Effective mass along ∇y from the ground state's density, in an orthorhombic lattice with space group Pban

In the infinite continuum, H = −∇² + (∇²√ρ)/√ρ has ground state √ρ, where

ρ = 1 − 0.2 C₁ + 0.6 C₂ − 0.4 C₃
C₁ = cos z
C₂ = sin x sin y
C₃ = sin 2x cos y sin z

The coordinates are the phases of the reciprocal basis vectors, in which ∇² = ∂x² + 0.75∂y² + 1.25∂z². For small k along ∇y the lowest band is φ|k|². Bound φ = m/m*, which is also a mean-field condensate's superfluid fraction at this density.

Bounds are rounded outwards (lower ones down, upper ones up). Percentages come from the printed numbers.

For periodic u, the state √ρ exp(iκ(y + u)) has energy κ²J, where J = ⟨ρ|∇(y + u)|²⟩ is a mean over the cell. The best u is exact to order κ², so φ = min J/0.75. Subdividing the cell proves 0.19 ≤ ρ ≤ 1.81, so φ ≥ 0.19. By Cauchy–Schwarz, any conserved current also gives a lower bound. A uniform one gives φ ≥ 1/⟨1/ρ⟩ ≥ 0.83, and straight streamlines (Leggett) the mean of each line's harmonic mean, φ ≥ 0.87. At fixed y, ρ averages to 1, so no u(y) improves on φ ≤ 1.

Any u has a residual r = ∇·ρ∇(y + u), and correcting it would lower J by exactly ⟨r (−∇·ρ∇)⁻¹ r⟩. Replacing ρ there by its extremes puts the minimum between J − R/0.19 and J − R/1.81, where R = ⟨r (−∇²)⁻¹ r⟩. These 13 waves are needed, with −∇²f = tf:

wave | t | mean square
f₁ = sin x cos y | 1.75 | 1/4
f₂ = sin 2x sin y sin z | 6 | 1/8
f₃ = cos x sin z | 2.25 | 1/4
f₄ = sin x cos y cos z | 3 | 1/8
f₅ = sin 2y | 3 | 1/2
f₆ = cos x cos 2y sin z | 5.25 | 1/8
f₇ = cos 2x sin 2y | 7 | 1/4
f₈ = sin 2y cos 2z | 8 | 1/4
f₉ = sin 2x sin y sin 2z | 9.75 | 1/8
f₁₀ = cos 3x sin z | 10.25 | 1/4
f₁₁ = cos 3x cos 2y sin z | 13.25 | 1/8
f₁₂ = cos 4x sin 2y | 19 | 1/4
f₁₃ = cos 4x sin 2y cos 2z | 24 | 1/8

∇y·∇C₁ = 0, ∇y·∇C₂ = 0.75 f₁ and ∇y·∇C₃ = −0.75 f₂. So u = 0 has r = 0.45 f₁ + 0.3 f₂ and R = 0.45²×(1/4)/1.75 + 0.3²×(1/8)/6 ≈ 0.03080, giving 0.783 ≤ φ ≤ 0.978, which gains nothing from below. Next vary u in f₁ and f₂.

−∇·(C₁∇f₁) = (7/4) f₄
−∇·(C₂∇f₁) = (3/8) f₅ − (7/8) f₇
−∇·(C₃∇f₁) = −(1/4) f₃ + (1/8) f₆ − (3/4) f₁₀ − (9/8) f₁₁
−∇·(C₁∇f₂) = (29/8) f₉
−∇·(C₂∇f₂) = (13/16) f₃ − (19/16) f₆ − (29/16) f₁₀ + (35/16) f₁₁
−∇·(C₃∇f₂) = (3/16) f₅ − (1/2) f₈ − (19/16) f₁₂ + (3/2) f₁₃

With coefficients c₁ and c₂, J = 0.75 − 0.225 c₁ − 0.075 c₂ + 0.4375 c₁² + 0.75 c₂². Near its minimum, u = 0.26 f₁ + 0.05 f₂ has J ≈ 0.7192 and
r = −0.005 f₁ − 0.050375 f₃ + 0.091 f₄ − 0.05475 f₅ + 0.048625 f₆ + 0.1365 f₇ − 0.01 f₈ + 0.03625 f₉ − 0.023625 f₁₀ − 0.182625 f₁₁ − 0.02375 f₁₂ + 0.03 f₁₃.
Then R ≈ 0.00221 (its largest parts being 30% from f₇, 23% from f₅ and 16% from f₄), so 0.943 ≤ φ ≤ 0.958. The best u has the symmetry of ∇y·∇ρ, and all such waves up to a cutoff give:

symmetrized waves in u | J/0.75 ≤ | φ ≥ | φ ≤ | width/(1 − φ) | time
8 with t ≤ 6 | 0.9573 | 0.9492 | 0.9565 | 16% | 6 ms
18 with t ≤ 10.25 | 0.9561 | 0.9531 | 0.9558 | 6.0% | 3 ms
40 with t ≤ 17.25 | 0.95545 | 0.95498 | 0.95540 | 0.94% | 3 ms
88 with t ≤ 29.75 | 0.955348 | 0.955261 | 0.955339 | 0.17% | 4 ms
195 with t ≤ 50.25 | 0.9553270 | 0.9553204 | 0.9553263 | 0.013% | 7 ms
431 with t ≤ 86 | 0.95532522 | 0.95532488 | 0.95532519 | 0.00069% | 16 ms

So 1.04676398 ≤ m*/m ≤ 1.04676433. Second order in ρ − 1 gives 1 − 0.03080/0.75, which is provably too high, by about 8.1% of 1 − φ. Along ∇x, φ lies in [0.9294, 0.9295], so that direction is heavier. Along ∇z, φ lies in [0.9741, 0.9742], so that direction is lighter.

Changing the modulation gives:

ρ | second order | certified φ
1 − 0.1 C₁ + 0.3 C₂ − 0.2 C₃ | 0.9897 | [0.9895, 0.9896]
1 + 0.6 C₂ − 0.4 C₃ | 0.9589 | [0.9560, 0.9561]
1 − 0.2 C₁ − 0.4 C₃ | 0.9975 | [0.9974, 0.9975]
1 − 0.2 C₁ + 0.6 C₂ | 0.9614 | [0.9589, 0.9590]